Low levels of a sum of two powers, bounded by tangent power laws

In the continuum in three dimensions, H = −∇² + V(r) (ħ = 1, mass ½), with V(r) = r − 4/r. A level (n,ℓ) has n radial nodes and angular momentum ℓ. Bound (0,0), (0,1), (1,0), (1,1), (2,0), (1,2), (0,4), (1,3) and (3,0), with errors relative to each level's kinetic energy.

Bounds are rounded outwards (lower ones down, upper ones up). Errors and gaps come from the printed numbers.

Here V′ = 4/r² + 1 is positive, and V″ = −8/r³. If V is a convex function of h(r), each tangent c + a h lies below V and bounds every level from below, by min–max. Concavity gives upper bounds. Any contact radius t is valid. The tables round the best t, and give the tangent's a and c, the level in the potential a h, and the bound that results. Errors are measured from the middle of the node count's intervals, in the last table.

For h = −1/r, rV″ + 2V′ = 2 is positive, so V is convex in h. Then a = 4 + t² and c = 2t. The Coulomb levels give E ≥ c − 0.25a²/N², with N = n + ℓ + 1. This is best where t³V′ = 4t + t³ equals 2N².
level | N | t | a | c | level of a h | lower | error
(0,0) | 1 | 0.47 | 4.221 | 0.940 | −4.454 | −3.52 | 5.0%
(0,1) | 2 | 1.36 | 5.850 | 2.720 | −2.139 | 0.58 | 13%
(1,0) | 2 | 1.36 | 5.850 | 2.720 | −2.139 | 0.58 | 27%
(1,1) | 3 | 2.1 | 8.410 | 4.200 | −1.965 | 2.23 | 34%
(2,0) | 3 | 2.1 | 8.410 | 4.200 | −1.965 | 2.23 | 45%
(1,2) | 4 | 2.8 | 11.84 | 5.6000 | −2.1904 | 3.40 | 33%
(0,4) | 5 | 3.3 | 14.89 | 6.600 | −2.217 | 4.38 | 11%
(1,3) | 5 | 3.3 | 14.89 | 6.600 | −2.217 | 4.38 | 30%
(3,0) | 4 | 2.8 | 11.84 | 5.6000 | −2.1904 | 3.40 | 57%

For h = r², rV″ − V′ = −12/r² − 1 is negative, so V is concave in h. Then a = 2/t³ + 0.5/t and c = 0.5t − 6/t. The oscillator gives E ≤ c + M√a, with M = 4n + 2ℓ + 3. This is best where t³V′ = 4t + t³ equals 0.5M².
level | M | t | a | c | level of a h | upper | error
(0,0) | 3 | 0.93 | 3.0241 | −5.9866 | 5.2170 | −0.76 | 54%
(0,1) | 5 | 1.76 | 0.6509 | −2.529 | 4.034 | 1.51 | 28%
(1,0) | 7 | 2.4 | 0.3530 | −1.300 | 4.159 | 2.86 | 60%
(1,1) | 9 | 3 | 0.2407 | −0.500 | 4.416 | 3.92 | 37%
(2,0) | 11 | 3.6 | 0.1818 | 0.133 | 4.690 | 4.83 | 53%
(1,2) | 11 | 3.6 | 0.1818 | 0.133 | 4.690 | 4.83 | 26%
(0,4) | 11 | 3.6 | 0.1818 | 0.133 | 4.690 | 4.83 | 8.0%
(1,3) | 13 | 4.1 | 0.15097 | 0.587 | 5.051 | 5.64 | 19%
(3,0) | 15 | 4.6 | 0.129243 | 0.996 | 5.393 | 6.39 | 47%

For h = r, V″ = −8/r³ is negative, so V is concave in h. Then a = 4/t² + 1 and c = −8/t. By scaling, E ≤ c + ε a^(2/3), where ε is a node-count bound for −∇² + r.
level | ε | t | a | c | level of a h | upper | error
(0,0) | 2.3382 | 0.81 | 7.097 | −9.877 | 8.635 | −1.24 | 44%
(0,1) | 3.3613 | 1.66 | 2.4516 | −4.819 | 6.111 | 1.30 | 19%
(1,0) | 4.088 | 2.2 | 1.8264 | −3.636 | 6.108 | 2.48 | 46%
(1,1) | 4.8845 | 2.8 | 1.5102041 | −2.857 | 6.430 | 3.58 | 23%
(2,0) | 5.5206 | 3.3 | 1.3673 | −2.424 | 6.801 | 4.38 | 36%
(1,2) | 5.6298 | 3.4 | 1.34602 | −2.3529 | 6.8632 | 4.52 | 13%
(0,4) | 5.7945 | 3.5 | 1.32653 | −2.2857 | 6.9956 | 4.710 | 3.0%
(1,3) | 6.3322 | 3.9 | 1.263 | −2.051 | 7.399 | 5.35 | 8.1%
(3,0) | 6.7868 | 4.2 | 1.22676 | −1.905 | 7.777 | 5.88 | 29%

A validated node count gives the true levels. They are shown with the gap between the best bounds above, the uncertified kinetic energy and mean radius, and the local power 1 + rV″/V′ there:
level | E between | envelope gap | ⟨T⟩ | ⟨r⟩ | power
(0,0) | −3.288 and −3.287 | 49% | 4.65 | 0.682 | −0.79
(0,1) | 0.874 and 0.875 | 31% | 2.30 | 1.59 | −0.23
(1,0) | 1.286 and 1.287 | 73% | 2.61 | 1.95 | −0.03
(1,1) | 3.043 and 3.044 | 57% | 2.38 | 2.71 | 0.29
(2,0) | 3.424 and 3.425 | 81% | 2.65 | 3.04 | 0.40
(1,2) | 4.204 and 4.205 | 46% | 2.42 | 3.31 | 0.47
(0,4) | 4.6401 and 4.6402 | 14% | 2.36 | 3.50 | 0.51
(1,3) | 5.144 and 5.145 | 38% | 2.55 | 3.85 | 0.57
(3,0) | 5.040 and 5.041 | 86% | 2.90 | 3.97 | 0.60

Of the eight steps between these levels in order of energy, the envelopes prove (0,0) < (0,1). Convexity in −1/r itself (Baumgartner–Grosse–Martin) puts (1,0) above (0,1), (2,0) above (1,1) and (1,3) above (0,4), in fact by 0.41, 0.38 and 0.50. Concavity in r² puts (2,0) below (1,2) and (1,2) below (0,4), in fact by 0.78 and 0.44.